Adsorbed layer on the rectangular lattice, with a hard core, V₂, V₃, V₄ and V₅

The infinite rectangular lattice consists of the integer points (x, y), with metric R² = x² + 2y². Each site has an occupation n = 0 or 1, and H = Σ V nᵢnⱼ, counting each pair once, with couplings labelled by symmetry class. No two particles may form a pair of class 1. The particles model adatoms on the hollow sites of an fcc(110) face, ignoring any lower symmetry of the substrate.

class | R² | example | pairs per site
1 | 1 | (0,0) to (1,0) | 1
2 | 2 | (0,0) to (0,1) | 1
3 | 3 | (0,0) to (1,1) | 2
4 | 4 | (0,0) to (2,0) | 1
5 | 6 | (0,0) to (2,1) | 2

Bound the least energy per site E₀ at each coverage θ from 0 to close packing, for (V₂, V₃, V₄, V₅) = (6, 5, 4, 1), (5, 4, 1, 3), (12, 12, 3, 11), (3, 1, 2, 1), (4, 3, 2, 1), (20, 6, 15, 2), (3, 1, 1, 1), (12, 7, 8, 6) and (5, 5, 3, 2).

With spatial averages θ = ⟨n⟩ and P = ⟨nᵢnⱼ⟩, the energy per site is E = V₂P₂ + 2V₃P₃ + V₄P₄ + 2V₅P₅. An inequality that holds in every state of a small cluster can be averaged over all the cluster's symmetry images. That makes it a linear constraint on these moments in any configuration, periodic or not. Below, a, b, c, … are the values on a cluster's sites, in order, and brackets give the classes of their pairs. Coexisting domains of two structures attain the chord between their points (θ, E). Kanamori's method proves a chord to be E₀ by writing E minus the chord as a sum of nonnegative terms.

For (6, 5, 4, 1), E = 6P₂ + 10P₃ + 4P₄ + 2P₅. A search of periodic cells suggests these structures, with moments (θ, P₂, P₃, P₄, P₅):
I: the empty lattice; (0, 0, 0, 0, 0); E = 0
II: particles only where 2x + 3y ≡ 0 mod 6 (6-site cell); (1/6, 0, 0, 0, 0); E = 0
III: particles only where x + 2y ≡ 0 mod 4 (4-site cell); (1/4, 0, 0, 0, 1/4); E = 1/2
IV: particles only where x − y ≡ 0 mod 3 (3-site cell); (1/3, 0, 1/6, 0, 1/6); E = 2
V: particles only where 2x − y ≡ 0, 1 mod 5 (5-site cell); (2/5, 1/5, 1/10, 1/5, 1/5); E = 17/5
VI: particles only where x ≡ 0 mod 2 (2-site cell); (1/2, 1/2, 0, 1/2, 1/2); E = 6

Chord I–II is exact, as E = 6P₂ + 10P₃ + 4P₄ + 2P₅ ≥ 0.
On the 6-site cluster a (0,0), b (1,0), c (2,0), d (0,1), e (1,1), f (2,1) [ab, bc, de, ef excluded; ad, be, cf in class 2; ae, bd, bf, ce in 3; ac, df in 4; af, cd in 5], the integer N = a+b+c+d+e+f has ⟨N⟩ = 6θ and ⟨N²⟩ = 6θ + 6P₂ + 8P₃ + 4P₄ + 4P₅, so (N−1)(N−2) ≥ 0 gives L₁ = 1 − 6θ + 3P₂ + 4P₃ + 2P₄ + 2P₅ ≥ 0.
Chord II–III is exact, as E − (6θ − 1) = L₁ + 3P₂ + 6P₃ + 2P₄ ≥ 0.
On the 4-site cluster a (−1,0), b (0,0), c (1,0), d (0,1) [ab, bc excluded; bd in 2; ad, cd in 3; ac in 4], N = a+b+c+d has ⟨N⟩ = 4θ and ⟨N²⟩ = 4θ + 2P₂ + 4P₃ + 2P₄, so (N−1)(N−2) ≥ 0 gives L₂ = 1 − 4θ + P₂ + 2P₃ + P₄ ≥ 0.
On a (0,0), b (1,0), c (2,0), d (0,1), e (1,1) [ab, bc, de excluded; ad, be in 2; ae, bd, ce in 3; ac in 4; cd in 5], N = a+b+c+d+e has ⟨N⟩ = 5θ and ⟨N²⟩ = 5θ + 4P₂ + 6P₃ + 2P₄ + 2P₅, so (N−1)(N−2) ≥ 0 gives L₃ = 1 − 5θ + 2P₂ + 3P₃ + P₄ + P₅ ≥ 0.
Chord III–IV is exact, as E − (18θ − 4) = 2L₂ + 2L₃ ≥ 0.
On the sites of L₁, N = a+b+c+d+2e+f has ⟨N⟩ = 7θ and ⟨N²⟩ = 9θ + 8P₂ + 12P₃ + 4P₄ + 4P₅, so (N−2)(N−3) ≥ 0 gives L₄ = 3 − 13θ + 4P₂ + 6P₃ + 2P₄ + 2P₅ ≥ 0.
Chord IV–V is exact, as E − (21θ − 5) = 2L₂ + L₄ ≥ 0.
On (0,0), (1,0), (2,0) [ab, bc excluded; ac in 4], (a+b+c−1)(a+b+c−2) ≥ 0 gives L₅ = 1 − 3θ + P₄ ≥ 0.
On the parallelogram a (−1,0), b (0,0), c (0,1), d (1,1) [ab, cd excluded; bc in 2; ac, bd in 3; ad in 5], N = a+b+c+d has ⟨N⟩ = 4θ and ⟨N²⟩ = 4θ + 2P₂ + 4P₃ + 2P₅, so (N−1)(N−2) ≥ 0 gives L₆ = 1 − 4θ + P₂ + 2P₃ + P₅ ≥ 0.
On the rectangle a (0,0), b (1,0), c (0,1), d (1,1) [ab, cd excluded; ac, bd in 2; ad, bc in 3], N = a+b+c+d has ⟨N⟩ = 4θ and ⟨N²⟩ = 4θ + 4P₂ + 4P₃, so (N−1)(N−2) ≥ 0 gives L₇ = 1 − 4θ + 2P₂ + 2P₃ ≥ 0.
Chord V–VI is exact, as E − (26θ − 7) = 2L₂ + 2L₅ + 2L₆ + L₇ ≥ 0.
On (0,0), (2,0) [in class 4], L₈ = ⟨b(1−a)⟩ = θ − P₄ ≥ 0.
Also 1/2 − θ = (1/2)L₅ + (1/2)L₈, so VI is close-packed.

So at chemical potential μ the ground state has θ = 1/6 for 0 < μ < 6, θ = 1/4 for 6 < μ < 18, θ = 1/3 for 18 < μ < 21 and θ = 2/5 for 21 < μ < 26. A linear program at fixed θ also bounds E₀, starting from the range that the one-site moment leaves each term alone (Fréchet's inequalities). The table gives its bound at the θ of II, III, IV, V and VI as larger clusters are admitted, and the worst gap there, relative to |E| = 6 of VI.

θ | 1/6 | 1/4 | 1/3 | 2/5 | 1/2 | gap
each term alone (Fréchet) | 0 | 0 | 0 | 0 | 0 | 100%
plus L on ≤ 3 sites | 0 | 0 | 0 | 4/5 | 2 | 67%
plus L on ≤ 4 sites | 0 | 0 | 5/3 | 17/5 | 6 | 8.3%
plus L on ≤ 5 sites | 0 | 1/2 | 2 | 17/5 | 6 | 0
plus L on ≤ 6 sites | 0 | 1/2 | 2 | 17/5 | 6 | 0

For (5, 4, 1, 3), E = 5P₂ + 8P₃ + P₄ + 6P₅. The candidates are:
I: θ = 0, E = 0
II: θ = 1/6, E = 0
VII: particles only where 2x + y ≡ 0 mod 4 (4-site cell); (1/4, 0, 0, 1/4, 0); E = 1/4
VIII: particles only where x + 3y ≡ 0, 2 mod 6 (6-site cell); (1/3, 0, 1/6, 1/6, 0); E = 3/2
IX: particles only where x + y ≡ 0 mod 2 (2-site cell); (1/2, 0, 1/2, 1/2, 0); E = 9/2

Chord I–II is exact, as E = 5P₂ + 8P₃ + P₄ + 6P₅ ≥ 0.
Chord II–VII is exact, as E − (3θ − 1/2) = (1/2)L₁ + (7/2)P₂ + 6P₃ + 5P₅ ≥ 0.
Chord VII–VIII is exact, as E − (15θ − 7/2) = (1/2)L₁ + 3L₆ + (1/2)P₂ + 2P₅ ≥ 0.
On a (0,0), b (1,0), c (2,0), d (0,1) [ab, bc excluded; ad in 2; bd in 3; ac in 4; cd in 5], N = a+b+c+d has ⟨N⟩ = 4θ and ⟨N²⟩ = 4θ + 2P₂ + 2P₃ + 2P₄ + 2P₅, so (N−1)(N−2) ≥ 0 gives L₉ = 1 − 4θ + P₂ + P₃ + P₄ + P₅ ≥ 0.
Chord VIII–IX is exact, as E − (18θ − 9/2) = (7/2)L₆ + L₉ + (1/2)P₂ + (3/2)P₅ ≥ 0.
So θ = 1/6 for 0 < μ < 3, θ = 1/4 for 3 < μ < 15 and θ = 1/3 for 15 < μ < 18. At θ = 1/2 the linear program's bound, with Fréchet's inequalities always kept, drops from 9/2 to 11/3 without L₆. No other single L matters there.

For (12, 12, 3, 11), E = 12P₂ + 24P₃ + 3P₄ + 22P₅. The candidates are:
I: θ = 0, E = 0
II: θ = 1/6, E = 0
VII: θ = 1/4, E = 3/4
X: particles only where x ≡ 0 mod 3 (3-site cell); (1/3, 1/3, 0, 0, 0); E = 4
IX: θ = 1/2, E = 27/2

Chord I–II is exact, as E = 12P₂ + 24P₃ + 3P₄ + 22P₅ ≥ 0.
Chord II–VII is exact, as E − (9θ − 3/2) = (3/2)L₁ + (15/2)P₂ + 18P₃ + 19P₅ ≥ 0.
Chord VII–X is exact, as E − (39θ − 9) = (3/2)L₁ + (15/2)L₆ + 3P₃ + (23/2)P₅ ≥ 0.
Chord X–IX is exact, as E − (57θ − 15) = 3L₅ + 12L₆ + 10P₅ ≥ 0.
So θ = 1/6 for 0 < μ < 9, θ = 1/4 for 9 < μ < 39 and θ = 1/3 for 39 < μ < 57. At θ = 1/2 the linear program's bound drops from 27/2 to 51/4 without L₅ and 19/2 without L₆. No other single L matters there.

For (3, 1, 2, 1), E = 3P₂ + 2P₃ + 2P₄ + 2P₅. The candidates are:
I: θ = 0, E = 0
II: θ = 1/6, E = 0
XI: particles only where x − y ≡ 0 mod 4 (4-site cell); (1/4, 0, 1/8, 0, 0); E = 1/4
IV: θ = 1/3, E = 2/3
IX: θ = 1/2, E = 2

Chord I–II is exact, as E = 3P₂ + 2P₃ + 2P₄ + 2P₅ ≥ 0.
Chord II–XI is exact, as E − (3θ − 1/2) = (1/2)L₁ + (3/2)P₂ + P₄ + P₅ ≥ 0.
On the rectangle a (0,0), b (2,0), c (0,1), d (2,1) [ac, bd in 2; ab, cd in 4; ad, bc in 5], N = a+b+c+d has ⟨N⟩ = 4θ and ⟨N²⟩ = 4θ + 4P₂ + 4P₄ + 4P₅, so (N−1)(N−2) ≥ 0 gives L₁₀ = 1 − 4θ + 2P₂ + 2P₄ + 2P₅ ≥ 0.
Chord XI–IV is exact, as E − (5θ − 1) = (1/2)L₁ + (1/2)L₁₀ + (1/2)P₂ ≥ 0.
Chord IV–IX is exact, as E − (8θ − 2) = (1/2)L₇ + L₉ + (1/2)L₁₀ ≥ 0.
So θ = 1/6 for 0 < μ < 3, θ = 1/4 for 3 < μ < 5 and θ = 1/3 for 5 < μ < 8.

For (4, 3, 2, 1), E = 4P₂ + 6P₃ + 2P₄ + 2P₅. The candidates are:
I: θ = 0, E = 0
II: θ = 1/6, E = 0
III: θ = 1/4, E = 1/2
IV: θ = 1/3, E = 4/3
V: θ = 2/5, E = 11/5
IX: θ = 1/2, E = 4

Chord I–II is exact, as E = 4P₂ + 6P₃ + 2P₄ + 2P₅ ≥ 0.
Chord II–III is exact, as E − (6θ − 1) = L₁ + P₂ + 2P₃ ≥ 0.
Chord III–IV is exact, as E − (10θ − 2) = 2L₃ ≥ 0.
Chord IV–V is exact, as E − (13θ − 3) = L₄ ≥ 0.
Chord V–IX is exact, as E − (18θ − 5) = 2L₅ + 2L₆ + L₇ ≥ 0.
So θ = 1/6 for 0 < μ < 6, θ = 1/4 for 6 < μ < 10, θ = 1/3 for 10 < μ < 13 and θ = 2/5 for 13 < μ < 18. At θ = 1/2 the linear program's bound drops from 4 to 7/2 without L₅, 7/2 without L₆ and 7/2 without L₇. No other single L matters there.

For (20, 6, 15, 2), E = 20P₂ + 12P₃ + 15P₄ + 4P₅. The candidates are:
I: θ = 0, E = 0
II: θ = 1/6, E = 0
III: θ = 1/4, E = 1
IV: θ = 1/3, E = 8/3
IX: θ = 1/2, E = 27/2

Chord I–II is exact, as E = 20P₂ + 12P₃ + 15P₄ + 4P₅ ≥ 0.
Chord II–III is exact, as E − (12θ − 2) = 2L₁ + 14P₂ + 4P₃ + 11P₄ ≥ 0.
Chord III–IV is exact, as E − (20θ − 4) = 2L₁ + 2L₂ + 12P₂ + 9P₄ ≥ 0.
Chord IV–IX is exact, as E − (65θ − 19) = 11L₅ + 6L₇ + 2L₁₀ + 4P₂ ≥ 0.
So θ = 1/6 for 0 < μ < 12, θ = 1/4 for 12 < μ < 20 and θ = 1/3 for 20 < μ < 65. At θ = 1/2 the linear program's bound drops from 27/2 to 8 without L₅ and 25/2 without L₇. No other single L matters there.

For (3, 1, 1, 1), E = 3P₂ + 2P₃ + P₄ + 2P₅. The candidates are:
I: θ = 0, E = 0
II: θ = 1/6, E = 0
VIII: θ = 1/3, E = 1/2
IX: θ = 1/2, E = 3/2

Chord I–II is exact, as E = 3P₂ + 2P₃ + P₄ + 2P₅ ≥ 0.
Chord II–VIII is exact, as E − (3θ − 1/2) = (1/2)L₁ + (3/2)P₂ + P₅ ≥ 0.
Chord VIII–IX is exact, as E − (6θ − 3/2) = L₆ + (1/2)L₁₀ + P₂ ≥ 0.
So θ = 1/6 for 0 < μ < 3 and θ = 1/3 for 3 < μ < 6.

For (12, 7, 8, 6), E = 12P₂ + 14P₃ + 8P₄ + 12P₅. The candidates are:
I: θ = 0, E = 0
II: θ = 1/6, E = 0
XI: θ = 1/4, E = 7/4
VIII: θ = 1/3, E = 11/3
IX: θ = 1/2, E = 11

Chord I–II is exact, as E = 12P₂ + 14P₃ + 8P₄ + 12P₅ ≥ 0.
Chord II–XI is exact, as E − (21θ − 7/2) = (7/2)L₁ + (3/2)P₂ + P₄ + 5P₅ ≥ 0.
Chord XI–VIII is exact, as E − (23θ − 4) = (7/2)L₁ + (1/2)L₁₀ + (1/2)P₂ + 4P₅ ≥ 0.
Chord VIII–IX is exact, as E − (44θ − 11) = 4L₆ + 6L₉ + L₁₀ ≥ 0.
So θ = 1/6 for 0 < μ < 21, θ = 1/4 for 21 < μ < 23 and θ = 1/3 for 23 < μ < 44. At θ = 1/2 the linear program's bound drops from 11 to 21/2 without L₆. No other single L matters there.

For (5, 5, 3, 2), E = 5P₂ + 10P₃ + 3P₄ + 4P₅. The candidates are:
I: θ = 0, E = 0
II: θ = 1/6, E = 0
VII: θ = 1/4, E = 3/4
X: θ = 1/3, E = 5/3
VI: θ = 1/2, E = 6

Chord I–II is exact, as E = 5P₂ + 10P₃ + 3P₄ + 4P₅ ≥ 0.
Chord II–VII is exact, as E − (9θ − 3/2) = (3/2)L₁ + (1/2)P₂ + 4P₃ + P₅ ≥ 0.
Chord VII–X is exact, as E − (11θ − 2) = (3/2)L₁ + (1/2)L₆ + 3P₃ + (1/2)P₅ ≥ 0.
Chord X–VI is exact, as E − (26θ − 7) = L₂ + 2L₅ + 4L₆ ≥ 0.
So θ = 1/6 for 0 < μ < 9, θ = 1/4 for 9 < μ < 11 and θ = 1/3 for 11 < μ < 26. At θ = 1/2 the linear program's bound drops from 6 to 16/3 without L₅ and 29/6 without L₆. No other single L matters there.

The searches whose results were kept took 0.02 s, with candidate clusters and inequalities already listed.